Casimir inequalities for the spin-1 Heisenberg chain of corner-sharing hexagons

Each cell n ∈ ℤ has spins aₙ, bₙ, cₙ, dₙ and fₙ of length 1 (ħ = 1), and

H = Σₙ [aₙ·bₙ + aₙ·cₙ + dₙ·aₙ₊₁ + fₙ·aₙ₊₁ + 2 (bₙ·dₙ + cₙ·fₙ)].

Bound the ground-state energy per cell, e, in exact rationals by adding angular momenta.

Bounds and percentage ranges are rounded outwards (lower ends down, upper ends up). The gap and percentages come from the printed bounds.

Averaged over n, let x = ⟨aₙ·bₙ + aₙ·cₙ + dₙ·aₙ₊₁ + fₙ·aₙ₊₁⟩/4 and y = ⟨bₙ·dₙ + cₙ·fₙ⟩/2, so that e = 4x + 4y. A block here is two groups of spins, with one coupling inside each and one between them. The pairs in a group of total length A add up to [A(A + 1) − Σs(s + 1)]/2, and groups of lengths A ≥ B have a scalar product in [−B(A + 1), AB]. A block's lowest level, averaged over its images under the lattice's symmetries, is a linear inequality on the means, and a linear program combines these.

Single bonds give x ≥ −2 and y ≥ −2, so e ≥ −8 − 8 = −16.

Blocks of three spins:
- b₁·(a₁ + d₁) ≥ −1×(2 + 1), so x + y ≥ −3 (the last optimum had −4).
Then e = 4(x + y) ≥ −12. An optimal point is x = −3/2, y = −3/2. Such blocks of four, five or six gain nothing in x and y alone.

All two-group blocks of up to six among seven consecutive spins (ordered a₁, b₁, c₁, d₁, f₁, a₂, …), with 12 unknowns, stay at −12.

From above, take products of blocks in which two groups at full length are coupled to their least total spin. The projection theorem gives the moments, and a bond between blocks has their product. Periods of 1 and 2 cells were searched.
- Single spins, repeated every two cells: point a₁, d₁, f₁, b₂, c₂ up and b₁, c₁, a₂, d₂, f₂ down. Then x = −1 and y = −1, so e ≤ −8.
- Pairs: nothing lower was found.
- Up to five spins, repeated every two cells: couple a₁ + d₁ (spin 2) with b₁ to total spin 1, pointing up, so that, for example, ⟨a₁·b₁⟩ = −3/2, ⟨aᶻ₁⟩ = 3/4 and ⟨bᶻ₁⟩ = −1/2; likewise a₂ + d₂ with b₂, pointing down; couple c₁ with f₁ to a singlet, so that ⟨c₁·f₁⟩ = −2; likewise c₂ with f₂. Then x = (−2×3/2 + 4×0 − 2×9/16)/8 = −33/64 and y = (−2×3/2 − 2×2)/4 = −7/4, so e ≤ −145/16 = −9.0625.

Numerically, weighted clusters of 8 spins certify e ≥ −11.237 (0.08 s for the best cluster tried), and a matrix-product state of bond dimension 32 certifies e ≤ −10.937 (2 s). The gap between the rational bounds −12 and −145/16 is 2.94, about 27% of |e| ≈ 10.937. By the numerical bounds, the rational lower bound's own error is 25 to 37% of that gap.

The matrix-product state has x = −1.045 and y = −1.689 (uncertified).

With coupling J on the y bonds, e = 4x + 2Jy. Other blocks then matter too:
- a₂·(d₁ + f₁ + b₂ + c₂) ≥ −1×(4 + 1), so x ≥ −5/4.

J | optimal x, y | e ≥
0 to 2 | −5/4, −7/4 | −5 − (7/2)J
2 to 4 | −1, −2 | −4 − 4J